Barta's bound for the Heisenberg model on a 14-site fragment of the honeycomb lattice

For 14 spins 1/2, H = Σ Sᵢ·Sⱼ over 14 bonds: 1–5, 2–3, 2–6, 3–7, 4–8, 5–6, 6–9, 7–8, 7–10, 9–10, 9–12, 10–13, 11–12, 13–14. Bound the lowest energy E with total Sᶻ = 0, and the step from E to the lowest energy with Sᶻ = 1.

Bounds are rounded outwards (lower ones down, upper ones up) unless marked “about”. Errors and the step's range come from the printed bounds.

Rotating the sublattice {1,3,6,8,10,12,14} by π about z (Marshall) makes every exchange element −1/2, so E ≥ min Hψ/ψ for any ψ > 0 on the 3432 configurations with 7 spins down. By Lieb–Mattis the ground state has spin (7 − 7)/2 = 0, so E is its energy. If a counts antiparallel bonds, ψ = 1 has Hψ/ψ = 3.5 − a. As a is at most 14 and averages 14×2×7×7/(14×13) = 98/13, −10.5 ≤ E ≤ −4.038.

Take ψ = tᵃ with t = 1.35. Exchanging an antiparallel bond's spins adds −½t^(the change in a) to the diagonal energy. The worst configuration at each a:
a | configurations | down spins of the worst | Hψ/ψ
14 | 2 | {2,4,5,7,9,11,13} | −3.5 − ½(4t⁻¹ + t⁻² + 6t⁻³ + 3t⁻⁴) ≥ −6.927
13 | 8 | {1,2,4,7,9,11,13} | −3 − ½(t + 4t⁻¹ + 2t⁻² + 4t⁻³ + 2t⁻⁴) ≥ −6.820
12 | 32 | {1,3,6,8,9,11,13} | −2.5 − ½(1 + 10t⁻¹ + t⁻²) ≥ −6.979
11 | 128 | {1,3,6,8,9,12,13} | −2 − ½(t² + t + 8t⁻¹ + t⁻²) ≥ −6.824
10 | 326 | {2,4,5,7,10,11,13} | −1.5 − ½(t⁴ + 2t + 6t⁻¹ + t⁻²) ≥ −7.008
9 | 536 | {2,5,6,7,8,11,13} | −1 − ½(t⁴ + 3t + 2 + 3t⁻¹) ≥ −6.797
8 | 680 | {1,2,4,9,10,12,13} | −0.5 − ½(t⁴ + t² + 4t + 1 + t⁻¹) ≥ −6.643
7 | 720 | {1,3,4,7,9,10,12} | −½(t⁴ + t³ + t² + 3t + t⁻¹) ≥ −6.198
6 | 566 | {1,3,5,7,10,11,13} | 0.5 − ½(t⁴ + 2t³ + t² + 2t) ≥ −5.883
5 | 280 | {1,3,5,7,8,11,12} | 1 − ½(t⁴ + 2t³ + t² + t) ≥ −4.708
4 | 128 | {2,4,6,8,9,11,12} | 1.5 − ½(t⁴ + 2t³ + t²) ≥ −3.533
3 | 24 | {2,3,4,7,8,11,12} | 2 − ½(t⁴ + 2t³) ≥ −2.122
2 | 2 | {1,2,5,6,9,11,12} | 2.5 − ½(t⁴ + t²) ≥ −0.073
So E ≥ −7.008. Raising t worsens the row a = 10, and lowering it a = 12. Numerically, those values of a hold 20% and 18% of the true state's weight.

For comparison, H is the sum of the stars of 1, 2 and 3 bonds around {1,3,6,8,10,12,14}, with the minima −(1 + 2)/4, −(2 + 2)/4 and −(3 + 2)/4, so E ≥ −2×0.75 − 3×1 − 2×1.25 = −7.

The eigenvector certifies −6.25246 ≤ E ≤ −6.25245. Barta's and Rayleigh's bounds, each optimized, with parameters counted after symmetry and errors relative to that upper end:
  tᵃ (1 parameter): −6.992 (12%) and −5.769 (7.7%)
  a factor per bond (8 parameters): −6.668 (6.6%) and −6.140 (1.8%)
  + pairs at distance 2 (17 parameters, 0.2 s): −6.607 (5.7%) and −6.193 (0.95%)
  + all pairs (42 parameters, 0.5 s): −6.379 (2.0%) and −6.2455 (0.11%)
Rayleigh's best t is about 1.680, and at its unrounded value Barta's bound is about −11.3.

With 6 spins down, such functions give [−6.058, −5.827]. So by them alone the singlet–triplet gap lies between −6.058 + 6.2455 = 0.1875 and −5.827 + 6.379 = 0.552. That sector's eigenvector certifies [−5.84473, −5.84472], and the two eigenvectors narrow the difference to [0.40772, 0.40774].